Lattice gas on the breathing kagome lattice, with V₁, V₂, V₃ and V₄

The infinite breathing kagome lattice has sites (0,0), (2,0), (0,2), repeated with periods (5,0) and (0,5), with metric R² = x² + xy + y². Each site has an occupation n = 0 or 1, and H = Σ V nᵢnⱼ, counting each pair once, with couplings labelled by symmetry class.

class | R² | example | pairs per site
1 | 4 | (0,0) to (2,0) | 1
2 | 9 | (−3,0) to (0,0) | 1
3 | 19 | (−3,0) to (0,2) | 2
4 | 25 | (0,0) to (5,0) | 2

Bound the least energy per site E₀ at each density θ from 0 to 1/2, for (V₁, V₂, V₃, V₄) = (4, 2, −1, 2), (6, −2, −1, 2), (12, 5, 1, 6) and (8, 3, 4, 4).

With spatial averages θ = ⟨n⟩ and P = ⟨nᵢnⱼ⟩, the energy per site is E = V₁P₁ + V₂P₂ + 2V₃P₃ + 2V₄P₄. An inequality that holds in every state of a small cluster can be averaged over all the cluster's symmetry images. That makes it a linear constraint on these moments in any configuration, periodic or not. Below, a, b, c, … are the values on a cluster's sites, in order, and brackets give the classes of their pairs. Coexisting domains of two structures attain the chord between their points (θ, E). Kanamori's method proves a chord to be E₀ by writing E minus the chord as a sum of nonnegative terms.

For (4, 2, −1, 2), E = 4P₁ + 2P₂ − 2P₃ + 4P₄. A search of periodic cells suggests these structures, with moments (θ, P₁, P₂, P₃, P₄):
I: the empty lattice; (0, 0, 0, 0, 0); E = 0
II: particles only where x − y ≡ 0, 7, 8 mod 15 (9-site cell); (1/3, 0, 0, 1/3, 0); E = −2/3
III: vacancies only where x − y ≡ 0, 7, 8 mod 15 (9-site cell); (2/3, 1/3, 1/3, 2/3, 1/3); E = 2

On the triangle a (0,−3), b (−5,0), c (0,0) [ac in class 2; ab in 3; bc in 4], the integer N = b+c−a has ⟨N⟩ = θ and ⟨N²⟩ = 3θ − 2P₂ − 2P₃ + 2P₄, so N(N−1) ≥ 0 gives L₁ = θ − P₂ − P₃ + P₄ ≥ 0.
Chord I–II is exact, as E + 2θ = 2L₁ + 4P₁ + 4P₂ + 2P₄ ≥ 0.
On the triangle a (0,0), b (5,0), c (0,2) [ac in 1; bc in 3; ab in 4], (a−b+c)(a−b+c−1) ≥ 0 gives L₂ = θ + P₁ − P₃ − P₄ ≥ 0.
On (−3,0), (0,0), (2,0) [bc in 1; ab in 2; ac in 4], (a+b+c−1)(a+b+c−2) ≥ 0 gives L₃ = 1 − 3θ + P₁ + P₂ + P₄ ≥ 0.
Chord II–III is exact, as E − (8θ − 10/3) = (4/3)L₁ + (2/3)L₂ + (10/3)L₃ ≥ 0.

So at chemical potential μ the ground state has θ = 1/3 for −2 < μ < 8. A linear program at fixed θ also bounds E₀, starting from the range that the one-site moment leaves each term alone (Fréchet's inequalities). At the θ of II these already give E₀ ≥ −2/3, which it attains. The L add nothing there.

For (6, −2, −1, 2), E = 6P₁ − 2P₂ − 2P₃ + 4P₄. The candidates are:
I: θ = 0, E = 0
II: θ = 1/3, E = −2/3
IV: particles only at (0,0), (2,0), (5,2), (2,5), (5,5), with periods (10,0), (0,10) (12-site cell); (5/12, 1/12, 1/4, 1/6, 0); E = −1/3
V: vacancies only at (0,−3), (5,−3), (−3,0), (0,0), (−3,5), with periods (10,0), (0,10) (12-site cell); (7/12, 1/4, 5/12, 1/3, 1/6); E = 2/3

Chord I–II is exact, as E + 2θ = 2L₁ + 6P₁ + 2P₄ ≥ 0.
On (0,0), (2,0), (0,2) [all pairs in class 1], (a+b+c−1)(a+b+c−2) ≥ 0 gives L₄ = 1 − 3θ + 3P₁ ≥ 0.
Chord II–IV is exact, as E − (4θ − 2) = 2L₁ + 2L₄ + 2P₄ ≥ 0.
On a (0,0), b (2,0), c (5,0), d (7,0), e (0,2), f (2,5), add these lines, whose means follow the arrows:
  −a − 2(b + c + d + e) → −9θ
  ab + ae + be + cd → 4P₁
  bc → P₂
  ce → P₃
  ac + bd + df → 3P₄
  de − af → 0, in a further class 5, with R² = 39
Over 2⁶ states the least sum is −3, so L₅ = 3 − 9θ + 4P₁ + P₂ + P₃ + 3P₄ ≥ 0.
Chord IV–V is exact, as E − (6θ − 17/6) = (5/2)L₁ + (4/3)L₄ + (1/2)L₅ ≥ 0.
So θ = 1/3 for −2 < μ < 4 and θ = 5/12 for 4 < μ < 6. At θ = 5/12 the linear program's bound, with Fréchet's inequalities always kept, drops from −1/3 to −7/6 without L₁ and −2/3 without L₄. No other single L matters there.

For (12, 5, 1, 6), E = 12P₁ + 5P₂ + 2P₃ + 12P₄. The candidates are:
I: θ = 0, E = 0
VI: particles only at (7,−5), (0,0), (7,0), (7,5), (0,7), with periods (15,0), (0,15) (27-site cell); (5/27, 0, 0, 0, 0); E = 0
VII: particles only at (2,−5), (−5,−3), (5,−3), (0,0), (−5,5), (2,5), with periods (15,0), (0,15) (27-site cell); (2/9, 0, 0, 1/18, 0); E = 1/9
II: θ = 1/3, E = 2/3
IV: θ = 5/12, E = 31/12
VIII: particles only at (0,0), (2,0), (0,2), (5,2), (2,5), (5,5), with periods (10,0), (0,10) (12-site cell); (1/2, 1/4, 1/4, 1/4, 0); E = 19/4

Chord I–VI is exact, as E = 12P₁ + 5P₂ + 2P₃ + 12P₄ ≥ 0.
On a (0,−3), b (5,−3), c (−3,0), d (0,0), e (2,0), f (5,0), g (0,2), k (5,2), l (−3,5), m (0,5), o (2,5), add:
  −(a + c) − 4(b + f + l + m) − 8(d + e + g) → −42θ
  8(de + dg + eg) + 3(fk + mo) → 30P₁
  7(be + gl) + 4(ef + gm) + 3(bf + lm) + ad + cd → 30P₂
  7(bd + dl) + 4(em + fg) + ae + cg → 24P₃
  7(bg + el) + 4(df + dm) + 3(bk + lo) + ag + ce → 30P₄
  af + al + bc + bm + cm + fl − 3(bo + kl) → 0, in a further class 6, with R² = 49
Over 2¹¹ states the least sum is −8, so L₆ = 4 − 21θ + 15P₁ + 15P₂ + 12P₃ + 15P₄ ≥ 0.
Chord VI–VII is not proved: E − (3θ − 4/7) = (1/7)L₆ + (69/7)P₁ + (20/7)P₂ + (2/7)P₃ + (69/7)P₄ ≥ 0 falls 1/63 short, at moments (4/21, 0, 0, 0, 0) for which no structure was found.
On a (0,−3), b (−3,0), c (0,0), d (2,0), e (0,2) [cd, ce, de in 1; ab, ac, bc in 2; ad, be in 3; ae, bd in 4], N = a+b+c+d+e has ⟨N⟩ = 5θ and ⟨N²⟩ = 5θ + 6P₁ + 6P₂ + 4P₃ + 4P₄, so (N−1)(N−2) ≥ 0 gives L₇ = 1 − 5θ + 3P₁ + 3P₂ + 2P₃ + 2P₄ ≥ 0.
Chord VII–II is exact, as E − (5θ − 1) = L₇ + 9P₁ + 2P₂ + 10P₄ ≥ 0.
On a (−3,0), b (0,0), c (2,0), d (0,2) [bc, bd, cd in 1; ab in 2; ad in 3; ac in 4], N = a+b+c+d has ⟨N⟩ = 4θ and ⟨N²⟩ = 4θ + 6P₁ + 2P₂ + 2P₃ + 2P₄, so (N−1)(N−2) ≥ 0 gives L₈ = 1 − 4θ + 3P₁ + P₂ + P₃ + P₄ ≥ 0.
On a (0,−3), b (−5,0), c (−3,0), d (0,0), e (2,0), f (0,2), g (−5,5), add:
  −(a + c + f) − 2(b + d) → −7θ
  bc + de + df → 3P₁
  ad + cd → 2P₂
  ab → P₃
  2bd + af + bg + ce → 5P₄
  bf − eg → 0, in class 5
Over 2⁷ states the least sum is −2, so L₉ = 2 − 7θ + 3P₁ + 2P₂ + P₃ + 5P₄ ≥ 0.
On a (0,0), b (2,0), c (5,0), d (7,0), e (0,2), f (5,2), g (0,5), k (5,5), add:
  −(e + f + g + k) − 2d − 3b − 4a − 5c → −18θ
  2(ab + cd + cf) + ae + be + df → 9P₁
  2bc + eg → 3P₂
  dk − fg → 0, in class 3
  3ac + 2(ag + bd) + ck + gk → 9P₄
  cg − ef → 0, in a further class 4′, with R² = 25
  af − dg → 0, in class 5
Over 2⁸ states the least sum is −6, so L₁₀ = 2 − 6θ + 3P₁ + P₂ + 3P₄ ≥ 0.
Chord II–IV is exact, as E − (23θ − 7) = L₈ + L₉ + 2L₁₀ ≥ 0.
On the sites of L₉, add:
  −e − 2(a + b + c + d + f) → −11θ
  bc + de + df + ef → 4P₁
  ac + ad + cd → 3P₂
  ab + ae + cf → 3P₃
  af + bd + bg + ce → 4P₄
  bf − eg → 0, in class 5
Over 2⁷ states the least sum is −3, so L₁₁ = 3 − 11θ + 4P₁ + 3P₂ + 3P₃ + 4P₄ ≥ 0.
Chord IV–VIII is exact, as E − (26θ − 33/4) = (1/6)L₅ + (1/12)L₉ + (35/12)L₁₀ + (7/12)L₁₁ ≥ 0.
So θ = 1/3 for 5 < μ < 23 and θ = 5/12 for 23 < μ < 26. This leaves out the structures next to an unproved chord. At θ = 1/2 the linear program's bound drops from 19/4 to 199/42 without L₅. No other single L matters there.

For (8, 3, 4, 4), E = 8P₁ + 3P₂ + 8P₃ + 8P₄. The candidates are:
I: θ = 0, E = 0
VI: θ = 5/27, E = 0
IX: particles only at (0,−13), (5,−5), (−3,0), (0,0), (7,0), (7,5), (−5,7), (0,7), (0,10), with periods (10,10), (−10,20) (36-site cell); (1/4, 0, 1/12, 0, 0); E = 1/4
X: particles only where 2x − y ≡ 0, 3, 14, 19, 20, 28 mod 35 (21-site cell); (2/7, 0, 1/7, 0, 0); E = 3/7
XI: particles only where x − y ≡ 0 mod 3 (9-site cell); (1/3, 0, 1/3, 0, 0); E = 1
XII: particles only at (−3,−5), (0,−5), (5,−5), (7,−5), (0,0), (7,0), (−5,2), (0,2), (5,2), (−5,5), (7,5), (0,7), with periods (15,0), (0,15) (27-site cell); (4/9, 1/9, 2/9, 1/9, 1/9); E = 10/3
XIII: particles only where x − y ≡ 0, 2, 8, 10, 13, 17 mod 20 (12-site cell); (1/2, 1/4, 1/4, 1/6, 1/12); E = 19/4

Chord I–VI is exact, as E = 8P₁ + 3P₂ + 8P₃ + 8P₄ ≥ 0.
Chord VI–IX is not proved: E − ((27/7)θ − 36/49) = (9/49)L₆ + (257/49)P₁ + (12/49)P₂ + (284/49)P₃ + (257/49)P₄ ≥ 0 falls 1/49 short, at moments (4/21, 0, 0, 0, 0) for which no structure was found.
Chord IX–X is exact, as E − (5θ − 1) = L₇ + 5P₁ + 6P₃ + 6P₄ ≥ 0.
On a (0,−3), b (−3,0), c (2,0), d (0,2) [cd in 1; ab in 2; ac, bd in 3; ad, bc in 4], N = a+b+c+d has ⟨N⟩ = 4θ and ⟨N²⟩ = 4θ + 2P₁ + 2P₂ + 4P₃ + 4P₄, so (N−1)(N−2) ≥ 0 gives L₁₂ = 1 − 4θ + P₁ + P₂ + 2P₃ + 2P₄ ≥ 0.
Chord X–XI is exact, as E − (12θ − 3) = 3L₁₂ + 5P₁ + 2P₃ + 2P₄ ≥ 0.
On the sites of L₂, (a+b+c−1)(a+b+c−2) ≥ 0 gives L₁₃ = 1 − 3θ + P₁ + P₃ + P₄ ≥ 0.
Chord XI–XII is exact, as E − (21θ − 6) = L₄ + 3L₁₂ + 2L₁₃ ≥ 0.
On the sites of L₇, N = a+b+c+d+e has ⟨N⟩ = 5θ and ⟨N²⟩ = 5θ + 6P₁ + 6P₂ + 4P₃ + 4P₄, so (N−2)(N−3) ≥ 0 gives L₁₄ = 3 − 10θ + 3P₁ + 3P₂ + 2P₃ + 2P₄ ≥ 0.
Chord XII–XIII is exact, as E − ((51/2)θ − 8) = (3/4)L₁₂ + 5L₁₃ + (3/4)L₁₄ ≥ 0.
So θ = 2/7 for 5 < μ < 12, θ = 1/3 for 12 < μ < 21 and θ = 4/9 for 21 < μ < 51/2. This leaves out the structures next to an unproved chord. At θ = 1/3 the linear program's bound drops from 1 to 17/18 without L₁₂. No other single L matters there.

The searches whose results were kept took 0.8 s.